Bounds on the addition energy of an 11-site piece of the triangular lattice in the Hubbard model

The sites, with one orbital each, lie on a triangular grid:

 1   2   3   4
   5   6       7
 8   9  10  11

The 17 nearest-neighbour bonds are 1–2–3–4, 5–6, 8–9–10–11, 1–5, 2–5, 2–6, 3–6, 4–7, 5–8, 5–9, 6–9, 6–10 and 7–11. The Hamiltonian is H = −t Σ hᵢⱼ + U Σ nᵢ↑nᵢ↓, where hᵢⱼ = Σσ (c†ᵢσ cⱼσ + h.c.) hops along a bond. Here t = 1 and U = 12, so energies are in units of t.

E(N) is the lowest energy of this finite lattice model with N electrons and any spin. We bound Δ = E(13) + E(11) − 2E(12).

Bounds are rounded outwards (lower ones down, upper ones up). Differences and percentages come from the printed numbers.

The one-electron levels are −3.6852, −1.7321, −1.6180, −0.8193, −0.6180, 0.6180, 0.8034, 1.4947, 1.6180, 1.7321 and 2.2064, so 12 free electrons close a shell below a gap of 0.1854. Site by site, the frontier orbitals are (0.43, −0.26, −0.26, 0.43, 0, 0, 0, −0.43, 0.26, 0.26, −0.43) at 0.6180 and (0.35, −0.05, 0.33, 0.20, −0.23, −0.41, −0.49, 0.35, −0.05, 0.33, 0.20) at 0.8034.

energy | N = 11 | N = 12 | N = 13 | second difference
free electrons | −16.3272 | −15.7092 | −14.9058 | 0.1854
least interaction energy | 0 | 12 | 24 | 0
best determinant found (upper bounds) | −2.155 | 7.525 | 18.241 | 1.036
Lanczos vector (upper bounds) | −2.916 | 6.594 | 16.989 | 0.885

The Lanczos vectors have spins 1/2, 0 and 1/2. To prove Δ > 0, lower bounds on E(11) and E(13) must add up to more than 2×(6.594) = 13.188. For each N we minimize ⟨H⟩ over moments for which ⟨A†B⟩ is a positive semidefinite matrix and ⟨A†(Σnᵢ − N)⟩ = 0, averaging over the symmetry (1↔8, 2↔9, 3↔10, 4↔11), and verify the dual solution in interval arithmetic. For N = 11 and 13 every multiplet has a member with total Sᶻ = ½, so that is fixed too. Rung 0 draws A and B from 1, cᵢσ, nᵢ, nᵢ↑nᵢ↓, cᵢ↑cᵢ↓ and the spins Sᵢ, and each later rung adds a family, all together with adjoints, spin-rotated images and i ↔ j.

rung | added | most moments | seconds | E(11) ≥ | E(12) ≥ | E(13) ≥ | Δ ≥ | Δ ≤
0 | – | 412 | 0.4 | −16.018 | −3.513 | 9.151 | −20.055 | 21.099
1 | nᵢ↓cᵢ↑ on the 11 sites | 590 | 0.5 | −4.733 | 4.044 | 14.137 | −3.784 | 5.985
2 | Sᶻᵢcⱼ↑ + S⁻ᵢcⱼ↓ on the 17 bonds | 1754 | 8.4 | −3.519 | 5.492 | 15.860 | −0.847 | 3.089
3 | c†ᵢσ cⱼσ′ and cᵢσ cⱼσ′ on the 17 bonds | 3280 | 38 | −3.482 | 5.526 | 15.875 | −0.795 | 3.021
4 | Sᵢ×Sⱼ on the 17 bonds | 3932 | 58 | −3.397 | 5.549 | 15.882 | −0.703 | 2.975

No rung decides the sign of Δ, which the trial states put at 0.885. The last brackets on the three energies are 0.481, 1.045 and 1.107 wide, which makes that on Δ 3.678 wide, or 416% of the trial states' |Δ|.

Rung 2 gives these bounds when it is told less about the sector.

rung 2 with | E(11) ≥ | E(12) ≥ | E(13) ≥ | Δ ≥ | Δ ≤
no condition on Sᶻ | −3.561 | 5.492 | 15.839 | −0.910 | 3.089
only ⟨Σnᵢ⟩ = N | −3.561 | 5.492 | 15.839 | −0.910 | 3.089

These are some of the last rung's uncertified moments, with the symmetry-averaged trial states' in brackets.

moment | N = 11 | N = 12 | N = 13
⟨n₁⟩ | 1.000 (0.996) | 1.066 (1.048) | 1.136 (1.137)
⟨n₂⟩ | 1.000 (1.002) | 1.119 (1.119) | 1.207 (1.222)
⟨n₃⟩ | 1.000 (1.001) | 1.098 (1.097) | 1.190 (1.193)
⟨n₄⟩ | 1.000 (1.000) | 1.057 (1.028) | 1.160 (1.141)
⟨n₅⟩ | 1.001 (1.009) | 1.127 (1.163) | 1.224 (1.254)
⟨n₆⟩ | 0.997 (0.992) | 1.145 (1.236) | 1.226 (1.229)
⟨n₇⟩ | 1.000 (1.000) | 1.048 (1.017) | 1.163 (1.129)
Σ⟨nᵢ↑nᵢ↓⟩ | 0.279 (0.225) | 1.180 (1.174) | 2.117 (2.134)

Around other electron numbers, rung 2 gives:

N | E(N) ≥ | E(N) ≤ | Δ ≥ | trial Δ | Δ ≤
8 | −10.220 | −9.229 | – | – | –
9 | −8.907 | −7.931 | −1.262 | 0.637 | 2.589
10 | −6.904 | −5.996 | −0.434 | 1.145 | 2.961
11 | −3.519 | −2.916 | 4.420 | 6.430 | 7.636
12 | 5.492 | 6.594 | −0.847 | 0.885 | 3.089
13 | 15.860 | 16.989 | −1.648 | 0.551 | 2.809
14 | 26.838 | 27.935 | −1.551 | 0.536 | 2.730
15 | 38.459 | 39.417 | −1.383 | 0.521 | 2.437
16 | 50.613 | 51.420 | – | – | –